An infinite octahedral (1T) layer of SnTe₂, with a cell of 8 bohr and model ions

The sheet has two axes of 8 bohr at 120°, and each cell holds Sn at (0, 0, 0) and Te at ±(1/3, 2/3, 3), given as two fractions of those axes and a height z in bohr. The atoms are clamped model ions, with Z = 4, r_c = 1.1 for Sn, and Z = 6, r_c = 1 for Te. They repel as point charges, and attract an electron by −Z[erf(2r/r_c + 2) + erf(2r/r_c − 2)]/2r. Electrons, N = 16 per cell, move in all of three-dimensional space with kinetic energy p²/2 and repulsion 1/r (atomic units). Bound the ground-state energy per cell, e, in the limit of large periodic supercells. Then do the same for a second geometry (sheet of corner-sharing squares), with N = 16. That sheet has two perpendicular axes of 10.3 bohr, and each cell holds Sn at (0, 0, 0) and Te at (1/2, 0, 0), (0, 1/2, 0), given as two fractions of those axes and a height z in bohr.

Bounds are rounded outwards (lower ones down, upper ones up). Gaps, percentages and bounds on energy differences come from the printed numbers.

From below. Replace the repulsion by erf(r/s)/r with s = 1.8, which is smaller and has a positive Fourier transform. Its energy then lies above its tangent at any reference charge (Onsager). Neutralize each ion by Gaussian clouds ∝ exp(−r²/w²), with the charges Sn 4 (w = 2.5); Te 6 (w = 2). The electrons become independent, and a cloud of charge q adds q erf(r/√(w² + s²))/r to its ion's potential, which makes it short-ranged:

r | 0.5 | 1 | 2 | 3 | 5
Sn | 0.96 | −0.18 | −0.70 | −0.22 | −0.017
Te | 1.5 | −0.60 | −0.87 | −0.23 | −0.010

The constants per cell are −N/(s√π) = −5.015 for the electrons' self-energy, −14.392 for the clouds', and 0.957 from the leftover repulsions Σqq′ erfc(d/√(w² + w′² + s²))/d between sites at distance d. They come from these pairs, at unrounded d:

pair | d | number per cell | energy
Sn–Te | 5.508 | 6 | 0.888
Te–Te | 7.572 | 3 | 0.020
Sn–Sn | 8.000 | 3 | 0.026
Te–Te | 8.000 | 6 | 0.020
Sn–Te | 9.713 | 6 | 0.003
others | – | – | 7×10⁻⁵

Neumann walls can only lower the levels, so cut space at a centred slab of thickness 17. Outside it the potential exceeds −0.0043, so nothing there lies below the Fermi level, −0.191. Each screened ion's potential is negative from the walls on, so adding its mirror images lowers the potential inside and makes it periodic. Those bands are certified with 1790 cosine and plane waves, where a Schur complement for the others costs 0.0094, and on 81 k-points, where concavity in k costs 0.027. With both allowances they sum to at least −5.381, and the occupied ones, with all but the farthest waves' part of that complement, are:

band | near k = 0 | sampled range | electrons | energy
1 | −0.598 | −0.598 to −0.549 | 2 | −1.142
2 | −0.553 | −0.553 to −0.545 | 2 | −1.094
3 | −0.335 | −0.405 to −0.335 | 2 | −0.757
4 | −0.211 | −0.301 to −0.211 | 2 | −0.566
5 | −0.211 | −0.288 to −0.211 | 2 | −0.522
6 | −0.207 | −0.270 to −0.207 | 2 | −0.472
7 | −0.207 | −0.213 to −0.197 | 2 | −0.410
8 | −0.196 | −0.200 to −0.191 | 2 | −0.389
The energies total −5.352. Concavity, the farthest waves and rounding take off another 0.029.

From above. Take Bloch orbitals that vanish on the walls (1681 waves, periodic parts frozen around each of 25 k-points). Confining the electric field to the slab can only raise its energy (Thomson), which bounds the electrostatics by an Ewald sum over mirror images, whose cores only repel. The freezing damps exchange at separation r by no more than a factor 1 − (r/19)², and what lies beyond is negative and dropped.

trial state | kinetic | ions and Hartree ≤ | exchange ≤ | e ≤ | time
unpolarized | 6.043 | −21.763 | −4.084 | −19.80 | 19 s

The lower bound depends on the clouds as follows, each with its own s. The sums list the three constants in the order above, and gaps are relative to the trial state's exchange energy.

clouds | s | constants + bands | e ≥ | gap to −19.80, over 4.084 | time
points (w = 0) | 2.6 | −3.472 − 19.096 + 0.073 − 3.876 | −26.38 | 161% | 12 s
Sn 4 (w = 2.5); Te 6 (w = 2) | 1.8 | −5.015 − 14.392 + 0.957 − 5.381 | −23.84 | 99% | 11 s
Sn 2.2 (w = 2.4) + 1.8 (w = 2.5); Te 6 (w = 2) | 1.8 | −5.015 − 14.432 + 0.906 − 5.291 | −23.84 | 99% | 10 s

At fixed clouds, s trades two losses, measured here in the best trial state: the dropped repulsion erfc(r/s)/r, mirror images included, and the energy of the density's fluctuations about its mean.

s | dropped repulsion | fluctuations | constants + bands | e ≥
0.81 | 0.369 | 7.38 | −11.144 − 16.296 + 0.498 − 1.299 | −28.25
1.3 | 0.963 | 3.55 | −6.944 − 15.446 + 0.665 − 2.738 | −24.47
1.8 | 1.86 | 2.01 | −5.015 − 14.392 + 0.957 − 5.381 | −23.84
2.2 | 2.78 | 1.38 | −4.103 − 13.504 + 1.304 − 7.933 | −24.24
2.7 | 4.14 | 0.929 | −3.343 − 12.418 + 1.918 − 11.493 | −25.34

The walls can also be moved in. The spreads are the electrons' uncertified rms z.

slab | potential outside ≥ | e ≥ (Neumann) | spread | e ≤ (Dirichlet) | spread
13 | −0.12 | −23.96 | 3.03 | −19.64 | 2.93
15 | −0.025 | −23.85 | 2.97 | −19.77 | 2.99
17 | −0.0043 | −23.84 | 2.95 | −19.80 | 3.02

So −23.84 ≤ e ≤ −19.80, a gap of 0.253 per electron. Per cell it is 99% of the trial exchange energy and 20% of the upper bound's size. Narrowing the slab to 13 costs 0.12 below and 0.16 above. At s = 1.8 the two losses make up 46.0% and 49.8% of the gap, and the band sum's allowances 0.9%, which leaves 3.3% for the rest.

The second sheet. With s = 1.8 and the clouds Sn 4 (w = 2.5); Te 6 (w = 2), the pair terms include 0.883 from 4 Sn–Te at 5.150 and 0.042 from 4 Te–Te at 7.283. In a slab of 12, the floor outside is −0.0072 and the bands fill to −0.172:

band | parity | near k = 0 | sampled range | electrons | energy
1 | even in z | −0.585 | −0.585 to −0.558 | 2 | −1.142
2 | even in z | −0.535 | −0.554 to −0.535 | 2 | −1.095
3 | even in z | −0.350 | −0.440 to −0.350 | 2 | −0.791
4 | even in z | −0.326 | −0.326 to −0.243 | 2 | −0.595
5 | even in z | −0.276 | −0.276 to −0.213 | 2 | −0.467
6 | odd in z | −0.224 | −0.224 to −0.196 | 2 | −0.420
7 | odd in z | −0.175 | −0.191 to −0.175 | 2 | −0.372
8 | even in z | −0.180 | −0.191 to −0.143 | 1.33 | −0.251
9 | even in z | −0.173 | −0.173 to −0.117 | 0.67 | −0.115
The energies total −5.248. Concavity, the farthest waves and rounding take off another 0.043.

trial state | kinetic | ions and Hartree ≤ | exchange ≤ | e ≤ | time
unpolarized | 6.020 | −21.723 | −4.019 | −19.72 | 19 s

clouds | s | constants + bands | e ≥ | gap to −19.72, over 4.019 | time
points (w = 0) | 2.7 | −3.343 − 18.388 + 0.133 − 4.746 | −26.35 | 165% | 4 s
Sn 4 (w = 2.5); Te 6 (w = 2) | 1.8 | −5.015 − 14.392 + 0.926 − 5.291 | −23.78 | 101% | 4 s

s | dropped repulsion | fluctuations | constants + bands | e ≥
0.81 | 0.363 | 7.44 | −11.144 − 16.296 + 0.521 − 1.334 | −28.26
1.3 | 0.946 | 3.60 | −6.944 − 15.446 + 0.672 − 2.722 | −24.44
1.8 | 1.82 | 2.06 | −5.015 − 14.392 + 0.926 − 5.291 | −23.78
2.2 | 2.68 | 1.42 | −4.103 − 13.504 + 1.216 − 7.759 | −24.15
2.7 | 3.93 | 0.962 | −3.343 − 12.418 + 1.704 − 11.121 | −25.18

slab | potential outside ≥ | e ≥ (Neumann) | spread | e ≤ (Dirichlet) | spread
7 | −0.35 | −25.13 | some at the floor | −19.20 | 1.27
10 | −0.038 | −23.80 | 1.45 | −19.68 | 1.45
12 | −0.0072 | −23.78 | 1.43 | −19.72 | 1.49

So −23.78 ≤ e ≤ −19.72, a gap of 0.254 per electron. Per formula unit, the second energy minus the first lies between −3.98 and 4.12, though the upper bounds alone differ by 0.08.